Ground-state energy in 12 dimensions of jellium with the Riesz repulsion 1/r²

Identical classical particles lie in 12 dimensions at mean density 1, with the pair energy v(r) = 1/r². A uniform neutralizing background removes the k = 0 Fourier component. Bound e₀, the infimum of the energy per particle e over all periodic configurations, with any cell and any number of particles in it.

Bounds are rounded outwards (lower ones down, upper ones up). Gaps come from the printed bounds.

The potential is a mixture of Gaussians, v = ∫ exp(−τr²) dμ with dμ = dτ. Each is positive and has a positive transform, so it contributes at least the larger of 0 and [(π/τ)⁶ − 1]/2, before the background is subtracted. So split v at τ = π into the narrow part s = exp(−πr²)/r² and the wide part w, with ŵ(k) = ∫₀^π (π/τ)⁶ exp(−π²k²/τ) dμ. Poisson summation gives
e = b + ½ Σ n s(r) + ½ Σ m ŵ(k),
where n is the mean number of partners at distance r, m ≥ 0 is the Bragg intensity at |k| > 0 (1 for each reciprocal vector of a lattice), and transforms use exp(−2πik·x). Both sums are nonnegative, as in Onsager's argument, so e₀ ≥ b = [−ŝ(0) − w(0)]/2 ≈ (−0.62832 − 3.14159)/2, which rounds down to −1.88496.

Crystals, with both sums taken over all shells and their tails bounded:
crystal | first two r (n) | ½ Σ n s | first two k (m) | ½ Σ m ŵ | e, at most
Coxeter–Todd | 1.52 (756), 1.861 (4032) | 0.1277 | 1.52 (756), 1.861 (4032) | 0.2319 | −1.5253
D₁₂⁺ | 1.414 (264), 1.732 (2048) | 0.1547 | 1.414 (264), 1.732 (2048) | 0.3022 | −1.4280
D₁₂* | 1.059 (24), 1.498 (264) | 0.38826 | 1.335 (264), 1.888 (7944) | 0.64317 | −0.8535
D₁₂ | 1.335 (264), 1.888 (7944) | 0.2902 | 1.059 (24), 1.498 (264) | 1.3259 | −0.2688
ℤ¹² | 1 (24), 1.414 (264) | 0.6694 | 1 (24), 1.414 (264) | 2.6346 | 1.4191

The sums can't both be small. For any radial Schwartz function g, Σ n g(r) − Σ m ĝ(k) = ĝ(0) − g(0), so g ≤ s and ĝ ≥ −ŵ give Cohn and Kumar's bound e₀ ≥ b + [ĝ(0) − g(0)]/2. One shell, the same in r and k, satisfies this identity for every cubic in x = πr² times e⁻ˣ if x² − 12x + 28 = 0 and n = m = eˣ/((1/3)x − 1). The larger root is x = 8.828, so r = 1.6764 and n = 3513. A cubic can thus gain at most (3513/2)(5.213×10⁻⁵ + 8.581×10⁻⁵), which rounds up to 0.243. With x = πr² and y = πk², the transform takes x, x², x³ times e⁻ˣ to 6 − y, 42 − 14y + y², 336 − 168y + 24y² − y³ times e⁻ʸ. So
g = (−0.4 − 0.0192x + 0.0372x² − 0.00287x³) e⁻ˣ has
ĝ = (0.08288 − 0.01944y − 0.03168y² + 0.00287y³) e⁻ʸ.
Interval arithmetic proves both inequalities for this pair, which gains 0.24144: e₀ ≥ −1.65.

Optimized polynomials, verified in the same way. Gaps are relative to the correlation energy, 1.525, by which the upper bound undercuts the 0 of uncorrelated particles. The shells (uncertified) are the first with a weight over 0.001 in the relaxed optimum, the cheapest n, m ≥ 0 that obey Poisson's formula to that degree. No configuration need have them.
degree | r (n) | k (m) | lower bound | gap | seconds
3 | 1.676 (3513) | 1.676 (3513) | −1.643 | 7.7% | 0.08
7 | 1.611 (1930), 2.229 (6.98×10⁴) | 1.611 (1930), 2.229 (6.98×10⁴) | −1.5922 | 4.4% | 0.1
11 | 1.595 (1646), 2.153 (3.92×10⁴) | 1.595 (1646), 2.153 (3.92×10⁴) | −1.5795 | 3.6% | 0.1
19 | 1.589 (1551), 2.123 (3.07×10⁴) | 1.589 (1551), 2.123 (3.07×10⁴) | −1.5750 | 3.3% | 0.1
31 | 1.588 (1540), 2.119 (2.97×10⁴) | 1.588 (1540), 2.119 (2.97×10⁴) | −1.5746 | 3.2% | 0.2
So −1.5746 ≤ e₀ ≤ −1.5253.

On the Coxeter–Todd crystal, the slack n (s − g)/2 or m (ŵ + ĝ)/2 of the last g is shared as 16.6% at r = 1.52, 25.1% at r = 1.861, 0.3% at r = 2.149, 22.7% at k = 1.52, 28.7% at k = 1.861, 0.4% at k = 2.149 and 6.2% farther out.